The mixture A₂₀B₄ in a one-dimensional trap, with Gaussian forces

20 bosons A of mass 1 and four bosons B of mass 6 move in ℝ, each with p²/2m + ½mx² (ħ = ω = 1). A pair at distance r has V = 0.2 exp(−r²/4) for AA, V = −0.1 exp(−r²/4) for AB and V = 0 for BB. E is the ground-state energy.

Bounds, including those on the pairs' levels, are rounded outwards (lower ones down, upper ones up). The gap and its percentage come from the printed numbers.

The total mass is 20 + 24 = 44. Post's identity makes H − 1/2 a sum of pair terms ½wp² + ½kr² + V, with k = mm′/44 and w = (m + m′)²/(44mm′). Bazley's projection certifies their levels.
pair | number | k | w | √(wk) | first order | level ≥
AA | 190 | 1/44 | 1/11 | 0.04545 | 0.0227 + 0.1633 | 0.1470
AB | 80 | 3/22 | 49/264 | 0.15909 | 0.0795 − 0.0880 | −0.0091
BB | 6 | 9/11 | 1/11 | 0.2727 | 0.1364 + 0 | 0.1363
So E ≥ 0.5 + 190 × 0.1470 − 80 × 0.0091 + 6 × 0.1363 = 28.5198.

The internal kinetic energy of A₂₀ and B₄ can be reshared, since any normalized mix of pᵢ − P/N, pⱼ − P′/N′ and two species' relative momentum is conjugate to r, with P and P′ their total momenta. A share s from N bosons of total mass M gives like pairs w = 4s/M, and n unlike pairs √w = Σ√(s(N − 1)²/Mn) + √((M + M′)²/44MM′n). A gives 0.45 (was 5/11) to AA and 0.55 (was 6/11) to AB; B gives 0.51 (was 5/11) to AB and 0.49 (was 6/11) to BB (0.22 s to optimize).
pair | w, rounded down | √(wk) | first order | level ≥
AA | 0.45 × 1/5 ≥ 0.090000 | 0.04523 | 0.0226 + 0.1634 | 0.1469
AB | [√(0.55 × 361/1600) + √(0.51 × 3/640) + √(11/9600)]² ≥ 0.18923 | 0.1606 | 0.0803 − 0.0879 | −0.0082
BB | 0.49 × 1/6 ≥ 0.081666 | 0.25849 | 0.1292 + 0 | 0.1292
Now E ≥ 0.5 + 190 × 0.1469 − 80 × 0.0082 + 6 × 0.1292 = 28.5302.

From above take exp(−½Σar²), with a = −0.0012 for AA, 0.15 for AB and 0.82 for BB. A pair has ⟨r²⟩ = (1/2)R and ⟨exp(−r²/4)⟩ = (1 + R/4)^(−1/2), where R is its resistance in a network of conductances a. Modes within A have stiffness −20 × 0.0012 + 4 × 0.15 = 0.576 and within B have stiffness 20 × 0.15 + 4 × 0.82 = 6.28. Energies are rounded up.
pair | R | (1/4)a(1/m + 1/m′) | (1/4)kR | ⟨V⟩ | all such pairs
AA | 2/0.576 ≈ 3.472 | −0.0006 | 0.0198 | 0.1464 | 31.4640
AB | (19/20)/0.576 + (3/4)/6.28 + 1/12.00 ≈ 1.852 | 0.0438 | 0.0632 | −0.0826 | 1.9520
BB | 2/6.28 ≈ 0.3185 | 0.0684 | 0.0652 | 0 | 0.8016
With the centre of mass, E ≤ 34.7176.

So 28.5302 ≤ E ≤ 34.7176. The gap 6.1874 is 18% of the trial state's Σ|⟨V⟩| = 34.4, and resharing gained little. Gaussians of the unrounded widths overshoot the reshared levels by totals of 4.8982 for AA, 1.1475 for AB and 0.0006 for BB, leaving 0.1411 for the trial state's extra kinetic energy and rounding. Repulsion wins, as E is above the free 12.

Changing only AB gives:
V for AB | A's share to AB | Post | reshared | upper
0.1 exp(−r²/4) | 0.47 | 42.591 | 42.632 | 47.696
−0.05 exp(−r²/4) | 0.53 | 32.071 | 32.072 | 37.972
−0.2 exp(−r²/4) | 0.58 | 21.359 | 21.374 | 28.018